Classical spins with Kitaev, off-diagonal and pseudo-dipolar terms on the honeycomb lattice, with J₁, K₁, Γ₁ and P₂

The infinite honeycomb lattice consists of the integer points (x, y) with x − y not divisible by 3, with metric R² = x² + xy + y². Each site has a classical unit vector S in three dimensions, and each pair of class 1 has the energy J₁ S·S′ + K₁ S_γS′_γ − Γ₁ n_αn_β(S_αS′_β + S_βS′_α) and each pair of class 2 has the energy P₂(n·S)(n·S′). For the separation (x, y) from S to S′, n is the shortest integer vector along (x + y, −x, −y), γ is the axis on which n vanishes, and α, β are the axes on which n is not zero.

class | R² | example | pairs per site
1 | 1 | (1,0) to (0,1) | 3/2
2 | 3 | (2,0) to (0,1) | 3

Bound the ground-state energy per site, E₀, for (J₁, K₁, Γ₁, P₂) = (−5, −3, −5, −2), (4, 6, −5, 1), (−5, −2, −2, 2) and (−5, −4, −1, 1).

Lower bounds given as decimals are rounded down. Gaps come from the printed bounds.

The Luttinger–Tisza method relaxes |S| = 1 on every site to ⟨|S|²⟩ = 1 on average. The energy is then a quadratic form in Fourier modes, so E₀ ≥ min λ(k), where λ is the lowest eigenvalue of Λ = ½ Σ M e^(ik·r), summed over the separations r from one sublattice to another, with M the matrix of a bond S·MS′. Here k·r = ux + vy, and the sublattices are those of (0,1) and (1,0). The nonzero upper entries are
Λ(1x,1x) = Λ(2x,2x) = P₂(cos(2u−v) + 4cos(u+v) + cos(u−2v))
Λ(1x,1y) = Λ(2x,2y) = −P₂(2cos(2u−v) + 2cos(u+v) − cos(u−2v))
Λ(1x,1z) = Λ(2x,2z) = P₂(cos(2u−v) − 2cos(u+v) − 2cos(u−2v))
Λ(1x,2x) = (1/2)J₁(e^(i(u−v)) + e^(iv) + e^(−iu)) + (1/2)K₁ e^(i(u−v))
Λ(1x,2y) = Λ(1y,2x) = (1/2)Γ₁ e^(−iu)
Λ(1x,2z) = Λ(1z,2x) = (1/2)Γ₁ e^(iv)
Λ(1y,1y) = Λ(2y,2y) = P₂(4cos(2u−v) + cos(u+v) + cos(u−2v))
Λ(1y,1z) = Λ(2y,2z) = −P₂(2cos(2u−v) − cos(u+v) + 2cos(u−2v))
Λ(1y,2y) = (1/2)J₁(e^(i(u−v)) + e^(iv) + e^(−iu)) + (1/2)K₁ e^(iv)
Λ(1y,2z) = Λ(1z,2y) = (1/2)Γ₁ e^(i(u−v))
Λ(1z,1z) = Λ(2z,2z) = P₂(cos(2u−v) + cos(u+v) + 4cos(u−2v))
Λ(1z,2z) = (1/2)J₁(e^(i(u−v)) + e^(iv) + e^(−iu)) + (1/2)K₁ e^(−iu)

Symmetric points of the zone, with some exact eigenvalues, are:
k₁ = (0°, 0°): (−3J₁ − K₁ − 2Γ₁)/2, (3J₁ + K₁ + 2Γ₁)/2, (Γ₁ + 18P₂ − 3J₁ − K₁)/2 (×2), (3J₁ + K₁ − Γ₁ + 18P₂)/2 (×2)
k₂ = (120°, 0°): (−K₁ − 2Γ₁ − 9P₂)/2, (K₁ + 2Γ₁ − 9P₂)/2, and four more
k₃ = (120°, 60°): (−J₁ − K₁ − Γ₁ − 18P₂)/2, (J₁ + K₁ + Γ₁ − 18P₂)/2, and four more

For (−5, −3, −5, −2), the largest singular value of M is 10 in class 1 and 12 in class 2, so term by term E₀ ≥ −(3/2)·10 − 3·12 = −51.
In floating point, λ = −49/2, −0.1098, −8.2356 at the symmetric points. The least found is −49/2, at k₁. A grid of N steps along each reciprocal period misses at most B(2π/N)²/8, where B sums bounds on Λ's second derivatives in those phases. With B = 490/9, the grids N = 8, 64, 8192 (refined only where needed, in interval arithmetic) each have the least λ = −49/2, and so prove E₀ ≥ −28.7, −24.566, −24.5001, in 0.3 s.
Parallel spins along (0,1,−1) have energies per site, coupling by coupling, of (−15/2, −3/2, 5/2, −18) and E = −49/2. So −24.5001 ≤ E₀ ≤ −49/2. Relative to the size of the upper bound, the gaps were 108% (terms) and 0.00041% (Luttinger–Tisza, all from the grid and rounding).

For (4, 6, −5, 1), the largest singular value of M is 10 in class 1 and 6 in class 2, so term by term E₀ ≥ −(3/2)·10 − 3·6 = −33.
Here λ = −4, −8.1924, −23/2 at the symmetric points. The least found is −11.6429, at k = (103.2°, 51.6°). With B = 271/9, the grids N = 8, 64, 8192 have the least λ = −23/2, −11.6384, −11.64286, and so prove E₀ ≥ −13.9, −11.675, −11.6429, in 0.2 s. The eigenvector there is linearly polarized.
Collinear spins with periods (1,1), (3,−3), pointing along [0,−1,1] at (1,0), (0,1); [0,1,−1] at (2,0), (0,2), have energies (−2, −3, 5/2, −9) and E = −23/2. So −11.6429 ≤ E₀ ≤ −23/2. The gaps were 187% (terms) and 1.2% (Luttinger–Tisza).

For (−5, −2, −2, 2), the largest singular value of M is 7 in class 1 and 12 in class 2, so term by term E₀ ≥ −(3/2)·7 − 3·12 = −93/2.
Here λ = −21/2, −12, −45/2 at the symmetric points. The least found is −45/2, at k₃. With B = 158/3, the grids N = 8, 64, 8192 each have the least λ = −45/2, and so prove E₀ ≥ −26.6, −22.564, −22.5001, in 0.1 s.
Collinear spins with periods (1,1), (3,−3), pointing along [0,1,−1] at (1,0), (2,0); [0,−1,1] at (0,1), (0,2), have energies (−5/2, −1, −1, −18) and E = −45/2. So −22.5001 ≤ E₀ ≤ −45/2. The gaps were 107% (terms) and 0.00044% (Luttinger–Tisza, all from the grid and rounding).

For (−5, −4, −1, 1), the largest singular value of M is 9 in class 1 and 6 in class 2, so term by term E₀ ≥ −(3/2)·9 − 3·6 = −63/2.
Here λ = −21/2, −15/2, −14 at the symmetric points. The least found is −14, at k₃. With B = 85/3, the grids N = 8, 64, 8192 each have the least λ = −14, and so prove E₀ ≥ −16.2, −14.035, −14.0001, in 0.1 s.
Collinear spins with periods (1,1), (3,−3), pointing along [0,−1,1] at (1,0), (2,0); [0,1,−1] at (0,1), (0,2), have energies (−5/2, −2, −1/2, −9) and E = −14. So −14.0001 ≤ E₀ ≤ −14. The gaps were 125% (terms) and 0.00071% (Luttinger–Tisza, all from the grid and rounding).